Whole electrons as constraints: HBS⁻ as the B–S bond stretches, (7e, 6o)

The model geometry is Cs, with these bond lengths in Å: B–S 1.72; B–H 1.24. Angle: H–B–S 129°. From there B–S is set to r = 1.72, 2.5, 2.9 and 3.4 Å, the pieces moving rigidly. At each point H is the Coulomb Hamiltonian of 7 electrons in the 6 active orbitals of a ²A′ CASSCF/cc-pVDZ solution, with 8 inner orbitals (7 a′, 1 a″) kept full. This finite model is defined by its integrals in double precision, and its lower bounds say nothing about the continuum.

The active orbitals are rotated to diagonalize their Löwdin population on one side of the bond, A (B and H), assigned to A if that exceeds ½, and made natural within each side. At 3.4 Å, A has orbitals 1, 2 and 3 of these (Cs labels):
1 (a′): on B; B 2s 73%, B 2p 26%
2 (a′): B 2p
3 (a″): B 2pπ
4 (a″): S 3pπ
5 (a′): S 3p
6 (a′): S 3p

E(r) is H's lowest doublet eigenvalue, in millihartree (mEh) from −422.821 hartree, and the stretching energy is E(3.4 Å) − E(1.72 Å). Do the density-matrix lower bounds share out fractions of an electron, and what does it buy to forbid that?

Energy bounds are rounded outwards (lower ones down, upper ones up). The gaps and percentages that follow come from the printed numbers.

⟨H⟩ is linear in the one- and two-electron density matrices (the moments), so its minimum under conditions that every state obeys is a lower bound, here certified in interval arithmetic. The minimizing moments are called the optimum. With annihilators a, occupations n = a†a and their total N, ⟨B†B⟩ ≥ 0 for any linear combination B of monomials aa (D), a†a† (Q) or a†a (G). For aaa (T1) or a†aa (T2), the three-electron terms cancel in ⟨B†B + BB†⟩ ≥ 0. With S_z = S = 1/2, the sum rules are ⟨X(N↑ − 4)⟩ = ⟨X(N↓ − 3)⟩ = ⟨XS₊⟩ = 0 for X = 1 or a†a.

A count K, meaning a sum of occupations with integer coefficients, has integer eigenvalues, so ⟨(K − j)(K − j − 1)⟩ ≥ 0 for every whole j. This cut is linear in the moments. It says that if ⟨K⟩ has the fractional part f, then K's variance is at least f(1 − f), where G only asks for 0.

Full CI gives a numerically exact trial state Ψ, and a stretching energy of 148.501 mEh. Each lower bound below is followed by its gap to the trial energy, as a share of that. N_A counts the active electrons on A, and is listed by its mean and variance (rounded and uncertified). A ! marks a variance that no state could have.
r | E ≤ | N_A in Ψ | E ≥ by DQG | its N_A | E ≥ by DQG+T1+T2 | its N_A
1.72 Å | 0.394 | 2.521, 0.647 | −1.91 (1.6%) | 2.526, 0.635 | 0.293 (0.068%) | 2.521, 0.646
2.5 Å | 95.519 | 2.328, 0.387 | 88.36 (4.8%) | 2.360, 0.337 | 93.941 (1.1%) | 2.338, 0.363
2.9 Å | 138.055 | 2.207, 0.226 | 126.92 (7.5%) | 2.297, 0.181 ! | 136.537 (1.0%) | 2.234, 0.215
3.4 Å | 148.895 | 2.083, 0.081 | 144.06 (3.3%) | 2.147, 0.082 ! | 148.809 (0.058%) | 2.085, 0.082
So at 3.4 Å, DQG shares the charge between the sides as no state or mixture of states could.

At 3.4 Å, Ψ has the leading weights |200221⟩ 0.840, |210211⟩ 0.067, |002221⟩ 0.039, |020221⟩ 0.031 (digits are occupations), and the mean occupations 1.85, 0.14, 0.09, 1.99, 1.93, 1.00. The DQG optimum has 1.83, 0.19, 0.13, 1.90, 1.86, 1.10. A search over coefficients 0 and ±1 now adds, one at a time, cuts that are violated by over 0.001 (n with no arrow counts both spins). Each line describes the optimum under the cuts above it, only the first few are shown, and a sum marked ≈ was taken before rounding. From DQG, each line's cut is the best of up to six tried, except an opening one for N_A.

From DQG, where E ≥ 144.06:
K = N_A = n₁ + n₂ + n₃ has the mean 1.829 + 0.190 + 0.129 ≈ 2.147 and, from its terms' variances and covariances, the variance 0.300 + 0.225 + 0.210 + 2(−0.141 − 0.187 + 0.001) ≈ 0.082, below 0.147×0.853 = 0.125 (in Ψ, 2.083 and 0.081). Imposing ⟨(K − 2)(K − 3)⟩ ≥ 0 gives E ≥ 146.64, with 53% of the gap closed.
K = n₁↑ + n₂↓ + n₃↓ − n₅↑ − n₆↑ has the mean −0.8884 and the variance 0.0899, below 0.1116×0.8884 = 0.0991 (in Ψ, −0.9156 and 0.0800). Imposing ⟨K(K + 1)⟩ ≥ 0 gives E ≥ 146.72, with 55% of the gap closed so far.
K = n₁↑ + n₂↑ + n₃↓ has the mean 1.0606 and the variance 0.0535, below 0.0606×0.9394 = 0.0569 (in Ψ, 1.0446 and 0.0428). Imposing ⟨(K − 1)(K − 2)⟩ ≥ 0 gives E ≥ 146.76, with 56% of the gap closed so far.

The lower bounds after a few rounds of such cuts, with the share of each gap that the cut for N_A alone closes, and that all of them close (– if the search found none violated by over 0.001, or there was no gap):
r | DQG and cuts | N_A alone | all cuts | DQG+T1+T2 and cuts | N_A alone | all cuts
1.72 Å | −1.91 (1.6%) | – | – | 0.293 (0.068%) | – | –
2.5 Å | 88.36 (4.8%) | – | – | 93.941 (1.1%) | – | –
2.9 Å | 127.34 (7.2%) | 3.8% (E ≥ 127.34) | 3.8% | 136.537 (1.0%) | – | –
3.4 Å | 146.76 (1.4%) | 53% (E ≥ 146.64) | 56% | 148.809 (0.058%) | – | –

At 3.4 Å, DQG with cuts (5.5 s, the whole search included) is still looser than DQG+T1+T2 without (3.6 s). In this orbital space the stretching energy is at least 144.06 − 0.394 = 143.666 mEh by DQG, and at least 148.809 − 0.394 = 148.415 by DQG+T1+T2.